Flux 0 or π in the Hubbard model on the zigzag ladder

Spin-½ electrons move on an infinite one-dimensional lattice. The bonds are of two types:
  α (first neighbours): j–(j+1), with t = 1
  β (second neighbours): j–(j+2), with t = 0.5
Each site has four bonds.

  H = −Σ_bonds t T_ij + Σ_sites U d_i,

with T_ij = Σ_σ (c†_iσ c_jσ + h.c.), n_i = n_i↑ + n_i↓ and d_i = n_i↑ n_i↓. Here U = 10. In a second model t has the opposite sign on j–(j+1) and j–(j+2), in every cell. Which has the lower ground-state energy per site e, at n = 1/3, 1/2, 1, 4/3 and 3/2 electrons per site?

Bounds are rounded outwards (lower ones down, upper ones up), and a tiny safety margin can shift even round values. Gaps come from the printed numbers.

Only the product of signs around a ring matters. The mean diagonal element of the k-th power of the matrix −t_ij sums closed walks of k steps. For k = 2 to 5 it is 2.5, −3, 12.375 and −27.5 in the first model, and 2.5, 3, 12.375 and 27.5 in the second, so rings of three sites tell them apart.

Lower bounds come from Anderson's argument. In a symmetry-averaged state equivalent terms have equal means, so one cell of H − μ Σ n_i has the same mean as any cluster operator h with the same total coefficient for each type of term. That mean is at least the lowest level of h over all particle numbers. In the second model the symmetries may change signs of c, so within a type a hopping on a reversed bond counts with a minus sign. The coefficients are optimized on the sites 0 1 2 3, and then on 0 1 2 3 4 5 6 7, there with T_ij and S_i·S_j allowed on further pairs (S_i the spin at i), in 13 s a point. Upper bounds are from matrix-product states of bond dimension up to 56. The gap between the two is given relative to the energy that the upper bound gains over uncorrelated sites, filled at random so as to minimize just the on-site terms.

For the first model at n = 1, with sites numbered from 1 as listed, the coefficients on four sites, at μ = 5.55, round to
  h = −0.5(T_12 + T_34)/2 − 0.5 T_23 − 0.5(T_13 + T_24)/2 + 0.36(d_1 + d_4)/2 + 9.64(d_2 + d_3)/2 − 0.08(n_1 + n_4)/2 − 5.47(n_2 + n_3)/2.
With 0, 1, 2, … electrons the lowest levels are about 0.00, −3.31, −5.812, −5.850, −5.853, −5.72, −5.53, −3.69, −1.10. The proved minimum gives e ≥ −5.8529 + 5.55 = −0.3029. A separate certificate, not shown, has less rounded coefficients, and its own minimum over all particle numbers gives −0.3027.

For the second, the coefficients on four sites, at μ = 3.94, round to
  h = 0.5(T_12 + T_34)/2 + 0.5 T_23 + 0.5(T_13 + T_24)/2 + 0.36(d_1 + d_4)/2 + 9.64(d_2 + d_3)/2 − 0.03(n_1 + n_4)/2 − 3.91(n_2 + n_3)/2.
The levels are about 0.00, −2.46, −4.17, −4.237, −4.243, −4.11, −3.95, −1.32, 2.12. The proved minimum gives e ≥ −4.2427 + 3.94 = −0.3027.

The table's other lower bounds, including all those on 8 sites, come from separate certificates that are not shown. Unless stated otherwise, what follows uses the better lower bound in each row.
n | model | lower bound, 4 sites | lower bound, 8 sites | upper bound | uncorrelated sites | gap
1/3 | first | −0.9047 | −0.8341 | −0.8014 | 0 | 4.1%
1/3 | second | −0.5001 | −0.4713 | −0.4593 | 0 | 2.6%
1/2 | first | −1.2026 | −1.0012 | −0.9472 | 0 | 5.7%
1/2 | second | −0.7111 | −0.6533 | −0.6366 | 0 | 2.6%
1 | first | −0.3027 | −0.2780 | −0.2730 | 0 | 1.8%
1 | second | −0.3027 | −0.2780 | −0.2730 | 0 | 1.8%
4/3 | first | 2.5310 | 2.6198 | 2.6442 | 3.3333 | 3.5%
4/3 | second | 2.2706 | 2.3967 | 2.4403 | 3.3333 | 4.9%
3/2 | first | 4.2889 | 4.3467 | 4.3634 | 5.0000 | 2.6%
3/2 | second | 3.7974 | 3.9988 | 4.0528 | 5.0000 | 5.7%

The second energy minus the first lies, at
  n = 1/3: between −0.4713 + 0.8014 = 0.3301 and −0.4593 + 0.8341 = 0.3748, so the first model is lower.
  n = 1/2: between −0.6533 + 0.9472 = 0.2939 and −0.6366 + 1.0012 = 0.3646, so the first model is lower.
  n = 1: between −0.2780 + 0.2730 = −0.005 and −0.2730 + 0.2780 = 0.005, so these bounds do not decide. The energies are in fact equal: up to signs of c the second model reverses every t, and so does particle–hole conjugation.
  n = 4/3: between 2.3967 − 2.6442 = −0.2475 and 2.4403 − 2.6198 = −0.1795, so the second model is lower.
  n = 3/2: between 3.9988 − 4.3634 = −0.3646 and 4.0528 − 4.3467 = −0.2939, so the second model is lower.
The 4-site bounds already decide n = 1/3, 1/2, 4/3 and 3/2. By continuity the two energies cross between n = 1/2 and 4/3.